Grand potential of free fermions on a two-dimensional net with coordination 2 and 4 at T = 1/2

The infinite net has sites A, B, C and D in each cell (r₁,r₂). The bonds are A–B, A–C, A–D(0,−1), A–D(1,−1), B–C, C–D, C–D(1,0) and their translates, where a bare letter means cell 0. Spinless fermions hop with the one-particle matrix h, whose elements are −1 on every bond, at zero chemical potential. With Boltzmann's constant 1, bound W = −T ln 2 − Ω, where Ω is the grand potential per site.

Bounds are rounded outwards (lower ones down, upper ones up), and the gaps between them come from the printed numbers.

Over h's eigenvalues ε, Ω = ⟨ε⟩/2 − T⟨ln 2cosh(ε/2T)⟩. So W is the mean of g(x) = (1/2) ln cosh(√x) over the spectrum of x = h². As a sum of T ln(1 + x/ν²) over Matsubara frequencies ν, g has derivatives of alternating sign. The largest absolute row sum of h is 4, so x ≤ 16.

Summing the squares in a row of hᵏ gives the diagonal of h²ᵏ.
At A and C, h²: 4×1² = 4; h⁴: 4² + 2² + 8×1² = 28; h⁶: 2×8² + 7² + 5² + 8×2² + 10×1² = 244; h⁸: 28² + 20² + 2×13² + 4×12² + 2×9² + 4×3² + 15×2² + 12×1² = 2368.
At B, h²: 2×1² = 2; h⁴: 2² + 6×1² = 10; h⁶: 2×5² + 3×2² + 12×1² = 74; h⁸: 10² + 6×9² + 16×2² + 12×1² = 662.
At D, h²: 4×1² = 4; h⁴: 4² + 2×2² + 8×1² = 32; h⁶: 4×8² + 6×2² + 12×1² = 292; h⁸: 32² + 2×20² + 4×12² + 4×9² + 2×4² + 8×3² + 10×2² + 8×1² = 2876.

For k = 0, 1, …, the moments mₖ = ⟨xᵏ⟩ begin 1, 7/2, 49/2, 427/2, 4137/2, 42847/2, 465091/2, 5227537/2. The means of (16 − x)xᵏ begin 25/2, 63/2, 357/2, 2695/2, 23345/2, 220461/2.

A Gauss, Radau or Lobatto rule replaces the spectrum by a few weighted nodes with the same moments up to order K, fixing none, one or both ends of x's range as nodes. The others are the roots of a polynomial that is orthogonal under the weight which vanishes at those ends. The rule integrates a Hermite interpolant of g, whose remainder has one sign, so rules with a node at 0 give lower bounds and the others upper bounds.
K = 1: Lobatto gives (25/32) g(0) + (7/32) g(16), so W ≥ 0.361.
   Gauss gives g(7/2), so W ≤ 0.601.
K = 2: Radau gives (1/2) g(0) + (1/2) g(7), so W ≥ 0.489.
   Radau gives (625/674) g(63/25) + (49/674) g(16) ≈ 0.434 + 0.120, so W ≤ 0.554.
K = 3: Lobatto gives (59/136) g(0) + (567/1054) g(17/3) + (7/248) g(16) ≈ 0 + 0.4561 + 0.0467, so W ≥ 0.502.
   Gauss, from the roots of 7x² − 73x + 84, gives 0.7199 g((73 − √2977)/14) + 0.2801 g((73 + √2977)/14) ≈ 0.1981 + 0.3260, so W ≤ 0.525.
K = 4: Radau, from the roots of 3x² − 41x + 104, gives (17/52) g(0) + 0.495034 g((41 − √433)/6) + 0.17804 g((41 + √433)/6) ≈ 0 + 0.28873 + 0.22416, so W ≥ 0.5128.
   Radau, from the roots of 177x² − 1603x + 1512, gives 0.661666 g(1.06954) + 0.327095 g(7.98696) + 0.011239 g(16) ≈ 0.152202 + 0.349416 + 0.018585, so W ≤ 0.5203.
K = 5: Lobatto, from the roots of 216x² − 2595x + 5465, gives 0.28735 g(0) + 0.48075 g(2.7233) + 0.22649 g(9.291) + 0.0054116 g(16) ≈ 0 + 0.2388 + 0.2669 + 0.0089, so W ≥ 0.5146.
   Gauss, from the roots of 4x³ − 71x² + 309x − 196, gives 0.56501 g(0.76199) + 0.32914 g(5.6935) + 0.105846 g(11.2945) ≈ 0.09623 + 0.28000 + 0.14124, so W ≤ 0.5175.
K = 6: Radau, from the roots of 1666x³ − 34397x² + 194647x − 248918, gives 0.2197 g(0) + 0.445067 g(1.80326) + 0.262409 g(6.99038) + 0.0728170 g(11.8528) ≈ 0 + 0.159258 + 0.256613 + 0.100148, so W ≥ 0.51601.
   Radau, from the roots of 175882x³ − 2837201x² + 11008459x − 6186166, gives 0.53142 g(0.67420) + 0.323863 g(4.97873) + 0.1423841 g(10.47834) + 0.002334 g(16) ≈ 0.081011 + 0.250933 + 0.181214 + 0.003859, so W ≤ 0.51702.

Gaps are relative to the last row's midpoint, W ≈ 0.516, and some odd K are skipped.
K | W ≥ | W ≤ | gap/W
6 | 0.51601 | 0.51702 | 0.20%
7 | 0.51625 | 0.51666 | 0.079%
8 | 0.51642 | 0.51659 | 0.033%
10 | 0.516464 | 0.516489 | 0.0048%
12 | 0.5164693 | 0.5164728 | 0.00068%
14 | 0.51647038 | 0.51647093 | 0.00011%
15 | 0.51647048 | 0.51647071 | 4.5×10⁻⁵%
These rules and 20 exact moments took 0.2 s. The high-temperature series begins 7/8 − 49/48 + 427/180 − 3349/480 ≈ −4.751, with growing terms. Over a range of T, K = 8 gives:
T | W ≥ | W ≤
2 | 0.204763 | 0.204764
1 | 0.353779 | 0.353780
1/2 | 0.51642 | 0.51659
1/4 | 0.6399 | 0.6434
1/8 | 0.711 | 0.724

The derivatives of ½√x tanh(√x/2T) and of √x alternate too. At K = 15, the first gives the energy −0.7318114 ≤ ⟨H − μN⟩ ≤ −0.7318085 per site, hence for the entropy s = (⟨H − μN⟩ − Ω)/T, 0.2624653 ≤ s ≤ 0.2624717. The second gives −0.8001 ≤ Ω ≤ −0.7908 at T = 0.